Moment hierarchy for the spin-1 Heisenberg model on the stacked triangular lattice, J = (1, 0.8)

Spins 1 sit on the infinite stacked triangular lattice (identical layers directly above each other). Its 3D cell has one site (A), and A(1,0,0) is A shifted by (1,0,0) cells. Each cell's four bonds form two symmetry classes:
class 1, J₁ = 1: A–A(1,0,0), A–A(0,1,0), A–A(1,−1,0) (in a layer, making sheets)
class 2, J₂ = 0.8: A–A(0,0,1) (between layers, making chains)
H = Σ J Sᵢ·Sⱼ counts each bond once, with ħ = 1. Bound the ground-state energy per site, e.

Bounds and proved ranges are rounded outwards (lower ends down, upper ends up), and a tiny safety margin can shift even round values. Gaps and percentages come from the printed numbers.

Let c₁, c₂ be the means of ⟨S·S⟩ over each class. Then e = 3c₁ + 0.8 c₂. Squares give a first bound. Their four-spin terms cancel by S×S = iS, and an unbonded pair is given its extreme S·S.
Let S be A's spin, and L₁ the sum over A(1,0,0), A(−1,0,0), A(0,1,0), A(0,−1,0), A(1,−1,0), A(−1,1,0) and L₂ the sum over A(0,0,1), A(0,0,−1). For U = −7S − L₁ − L₂ + iS×(L₁ + 0.9 L₂) and V = 7 + S·(L₁ + 0.9 L₂),
  0 ≤ U†·U + V² = 147 + 39S·L₁ + 36.59 S·L₂ + 3L₁² + 5.6 L₁·L₂ + 2.62 L₂².
On average S·L₁ = 6c₁, S·L₂ = 2c₂, L₁² ≤ 30 + 12c₁, L₁·L₂ ≤ 12 and L₂² ≤ 6, so 270c₁ + 73.18 c₂ ≥ −319.92.
Multiplying by 1/90 gives e ≥ −3.55467 + R, with the remainder R = −0.01312 c₂ (rounded away from zero). Since c₂ ≤ 1, R ≥ −0.01312. So e ≥ −3.5678.

Any state bounds e from above. These repeat a unit along the given cell vectors, perhaps with commuting or disjoint gates on top, so that interval arithmetic can evaluate them on the infinite lattice.
optimized unit | repeated by | e ≤
six unentangled spins | (2,−1,0) (1,1,0) (0,0,2) | −2.3 + 10⁻⁶
six spins with 24 commuting gates exp(−iθSᶻSᶻ), one a bond, in local axes | (2,−1,0) (1,1,0) (0,0,2) | −2.5408
one 6-site cluster | (2,−1,0) (1,1,0) (0,0,2) | −2.4026
one 6-site cluster joined by two 3-site gates | (2,−1,0) (1,1,0) (0,0,2) | −2.4841

The matrix ⟨P†Q⟩ over any list of operators is positive semidefinite in every state. A ground state averaged over symmetries keeps its energy, so entries can be equated under translations and 24 point operations, and many vanish or coincide by spin symmetries and time reversal. Optimizing over the remaining entries, or moments, is a semidefinite program, whose dual certificate is verified in interval arithmetic. The list is centred on A, with 1 included, and reach is the sum of an operator's sites' distances from the centre, in bonds. For example, with A, A(1,0,0), A(0,0,1) as sites 0 to 2, the matrix's real part, summed over components, includes
P \ Q | S₀ | S₁ | S₂ | iS₀×S₁ | iS₀×S₂
S₀ | 2 | c₁ | c₂ | −c₁ | −c₂
S₁ | c₁ | 2 | ⟨S₁·S₂⟩ | c₁ | 0
S₂ | c₂ | ⟨S₁·S₂⟩ | 2 | 0 | c₂
iS₀×S₁ | −c₁ | c₁ | 0 | 4 − c₁ − ⟨(S₀·S₁)²⟩ | 2⟨S₁·S₂⟩ − Re⟨(S₀·S₁)(S₀·S₂)⟩
iS₀×S₂ | −c₂ | 0 | c₂ | 2⟨S₁·S₂⟩ − Re⟨(S₀·S₁)(S₀·S₂)⟩ | 4 − c₂ − ⟨(S₀·S₂)²⟩

rung | operators added (how many) | moments | e ≥ | relative gap to −2.5408 | uncertified c₁, c₂ | seconds
1 | Sᵢ to reach 1 (9) | 6 | −4.6001 | 81% | −1.00, −2.00 | <0.1
2 | Sᵢ to reach 2 (35) | 21 | −4.6001 | 81% | −1.00, −2.00 | <0.1
3 | Sᵢ·Sⱼ on bonds to reach 5 (198) | 214 | −4.6001 | 81% | −1.00, −2.00 | 0.3
4 | Sᵢ×Sⱼ on bonds to reach 4 (82) | 352 | −2.8352 | 12% | −0.63, −1.18 | 0.6
5 | rank-2 SᵢSⱼ on bonds to reach 4 (82) | 352 | −2.8352 | 12% | −0.63, −1.18 | 0.7
6 | products of spins two steps apart to reach 2 (144) | 880 | −2.7333 | 7.6% | −0.61, −1.14 | 2
7 | three-spin products to reach 2 (112) | 953 | −2.7111 | 6.7% | −0.60, −1.14 | 3
8 | Sᵢ to reach 4 (189); Sᵢ·Sⱼ on bonds to reach 6 (252); Sᵢ×Sⱼ on bonds to reach 5 (198); rank-2 SᵢSⱼ on bonds to reach 6 (252) | 2318 | −2.6806 | 5.5% | −0.60, −1.12 | 19
Rank 2 is the symmetric traceless part of the tensor product, and pairs two steps apart get all three products. Three-spin products live on connected triples, as Sᵢ(Sⱼ·Sₖ) and Sᵢ·(Sⱼ×Sₖ). The levels of a two-arm star require 2c₂ ≥ −3, but rungs 1, 2 and 3 have −4.00, −4.00 and −4.00. Rung 4 has −2.36.

Starting from rung 7's −2.7111, each group of operators is either dropped or extended by one shell, and the extensions' gains were used to choose rung 8:
operators | e ≥ if dropped | next reach (how many) | moments | e ≥ if extended
Sᵢ | −2.8313 | 3 (91) | 1107 | −2.6951
Sᵢ·Sⱼ on bonds | −2.7431 | 6 (252) | 1055 | −2.7107
Sᵢ×Sⱼ on bonds | −2.8117 | 5 (198) | 1437 | −2.6958
rank-2 SᵢSⱼ on bonds | −2.7111 | 5 (198) | 1437 | −2.7111
products of spins two steps apart | −2.7637 | 3 (288) | 1313 | −2.7038
three-spin products | −2.7333 | 3 (312) | 1762 | −2.6916
Dropping Sᵢ costs most, 0.1202 or 71% of that rung's gap. Of the extensions that were run, that of three-spin products gains most, 0.0195 or 11% of that rung's gap.

Rung 8 raises the −3.5678 worked out above to −2.6806, with a separate certificate that isn't printed. So −2.6806 ≤ e ≤ −2.5408, which is 0.2408 to 0.3806 below the unentangled state's −2.3. Diagonalizing 12 sites with periods (2,0,1) (2,−2,−1) (0,2,−1) gives an uncertified −2.3774, which the upper bound rules out for the infinite lattice. Minimizing and maximizing a mean under rung 7 and e ≤ −2.5408 bounds it too.
symmetry-averaged mean | rung 8, uncertified | best trial state | proved range
c₁ | −0.595 | −0.559 | −0.643 to −0.488
c₂ | −1.119 | −1.081 | −1.344 to −0.766
S·S on A–A(1,0,1) (2 steps) | 0.471 | not run | 0.323 to 0.528
S·S on A–A(1,1,0) (2 steps) | 0.876 | not run | ≥ 0.266
S·S on A–A(1,1,1) (3 steps) | −0.891 | not run | −1.135 to −0.179
S·S on A–A(2,0,1) (3 steps) | 0.418 | not run | −0.431 to 0.686
S·S on A–A(1,1,2) (4 steps) | 0.882 | not run | not run

At other values of J₂, rung 7 and a state with commuting gates, its repeating unit and angles chosen afresh for each row, give these bounds, beside the rung's uncertified means:
J₂ | e ≥ | e ≤ | relative gap | c₁ | c₂ | S·S on A–A(1,0,1)
0.2 | −2.0873 | −1.9327 | 8.0% | −0.64 | −0.88 | 0.43
0.4 | −2.2780 | −2.1250 | 7.2% | −0.62 | −1.01 | 0.46
0.6 | −2.4882 | −2.3285 | 6.9% | −0.61 | −1.09 | 0.48
1 | −2.9431 | −2.7602 | 6.6% | −0.59 | −1.18 | 0.48
1.2 | −3.1821 | −2.9852 | 6.6% | −0.58 | −1.21 | 0.48
1.6 | −3.6757 | −3.4477 | 6.6% | −0.56 | −1.25 | 0.48